22 + 10 unequal charges on the sphere S² with the logarithmic repulsion −ln r

32 classical particles lie on the unit sphere in ℝ³: 22 of kind A with charge q = 1 and 10 of kind B with charge q = 3. A pair at chord distance r has the energy qq′ times −ln r. Enclose the lowest total energy E₀.

Bounds are rounded outwards (lower ones down, upper ones up). Unless stated otherwise, gaps come from the printed bounds.

With t = x·y = 1 − r²/2, two unit charges have f(t) = −½ ln(2 − 2t). The zonal polynomials of S² are P₁ = t, P₂ = (3t² − 1)/2, P₃ = (5t³ − 3t)/2, P₄ = (35t⁴ − 30t² + 3)/8, … By the addition theorem, Σ_ij z_i z_j P_k(t_ij) ≥ 0 for any weights z.

First take z = q. Then any h = Σ c_k P_k ≤ f with c₁, c₂, … ≥ 0 gives E₀ ≥ [2704c₀ − 112h(1)]/2, as Σq = 52 and Σq² = 112. That is the Delsarte–Yudin problem for M = 169/7 ≈ 24.143 equal particles. If their low multipoles vanished, a particle's partners would have Σ t^j = M⟨t^j⟩ − 1, with the uniform average ⟨t^j⟩, that is −1, 7.0476, −1, 3.8286, −1, 2.449, … The best h of degree m touches f at the nodes t of their Gauss or Radau rule, with weights w, and proves 56 Σ w f. The table skips some m, and uses the unrounded t and w.
m | t (w) | f(t) | lower bound
1 | −0.043 (23.14) | −0.3677 | −477
2 | −1 (5.75), 0.273 (17.39) | −0.6931, −0.1871 | −405.5
3 | −0.600 (11.44), 0.501 (11.71) | −0.5815, 0.0005377 | −372.1
4 | −1 (2.52), −0.333 (11.65), 0.601 (8.98) | −0.6931, −0.4903, 0.1124 | −360.9
5 | −0.792 (6.18), −0.075 (10.01), 0.669 (6.95) | −0.6383, −0.3826, 0.2061 | −355.33
7 | −0.890 (3.35), −0.462 (6.68), 0.149 (7.58), 0.712 (5.53) | −0.6649, −0.5364, −0.2659, 0.2755 | −353.00

A single h touches f at the same t for all pairs, whatever their charges. Instead give pairs of the kinds a and b their own h_ab = c_ab + Σ G_k[a, b] P_k ≤ f. If the matrices G_k are positive semidefinite, each multipole term T_k = ½ Σ_ij q_i q_j G_k[a_i, a_j] P_k(t_ij) is nonnegative, and E is a constant plus Σ_pairs qq′(f − h_ab) + Σ T_k. A certificate of degree 4, checked in interval arithmetic, is
h_AA = −0.23005 + 0.6694 P₁ + 0.2925 P₂ + 0.1448 P₃ + 0.0586 P₄
h_AB = −0.23175 + 0.6527 P₁ + 0.271 P₂ + 0.1195 P₃ + 0.0398 P₄
h_BB = −0.23565 + 0.6365 P₁ + 0.2511 P₂ + 0.0994 P₃ + 0.0273 P₄
The G_k pass an exact positivity test, with determinants 5.6×10⁻⁵, 5.8×10⁻⁶, 0.00011, 1.6×10⁻⁵. The constant is qq′c_ab for each pair, less ½q² Σ_k G_k[a, a] for each particle:
E₀ ≥ 231 × (−0.23005) + 660 × (−0.23175) + 405 × (−0.23565) − 11 × 1.1653 − 45 × 1.0143 = −359.9966.

Semidefinite programs give the best certificates. The middle columns are the dual optimum's nearest shell with at least 0.05 partners, as t (partners), and are uncertified.
degree | A around A | A around B | B around B | lower bound | seconds
1 | 0.003 (21) | −0.037 (22) | −0.08 (9) | −477 | 0.04
2 | 0.337 (16.55) | 0.281 (15.92) | 0.22 (7.01) | −405.0 | 0.07
4 | 0.687 (9.88) | 0.606 (6.96) | 0.519 (4.31) | −359.91 | 0.1
7 | 0.839 (4.94) | 0.713 (4.35) | 0.581 (3.44) | −350.68 | 0.2
10 | 0.863 (2.96) | 0.74 (5.09) | 0.585 (2.34) | −349.833 | 0.3
16 | 0.864 (2.84) | 0.747 (4.86) | 0.599 (2.08) | −349.7036 | 0.5
24 | 0.864 (2.36) | 0.747 (5.63) | 0.599 (1.53) | −349.7013 | 0.9

The best of 800 numerical descents (point group C1) has its nearest pairs in these ranges (up to four in a row).
pairs | t (partners) | energy of all such pairs
A around A | 0.89 to 0.84 (2.64), 0.78 to 0.72 (0.55), 0.63 to −0.57 (13.45), −0.65 to −0.99 (4.36) | −53.1671
A around B | 0.77 to 0.69 (4.5), 0.62 to 0.59 (0.4), 0.45 to 0.13 (5), 0.05 to −0.99 (12.1) | −165.5684
B around B | 0.62 to 0.58 (2.2), 0.23 to 0.07 (1.8), −0.09 to −0.1 (0.4), −0.2 to −0.33 (1.6) | −130.8710
So −349.7013 ≤ E₀ ≤ −349.6065. Relative to the correlation energy (the 99.29 saved over random positions), the gap is 3.4% with a single h of degree 7, and with matrices 128% at degree 1, 56% at 2, 10% at 4, 1.1% at 7, 0.23% at 10, 0.098% at 16 and 0.095% at 24.

From unrounded values, the last gap comes from f − h on AA pairs (22%), f − h on AB pairs (22%), T₁₂ (10%), T₉ (9%) and other terms, each no larger (37% in all). In the degree-24 certificate, the top eigenvectors of G₁, G₂, …, times the charges, weight a B 2.88, 2.65, 2.32, 1.89, 1.38, 0.82, 0.23, −0.38 times as much as an A, against the charge ratio 3.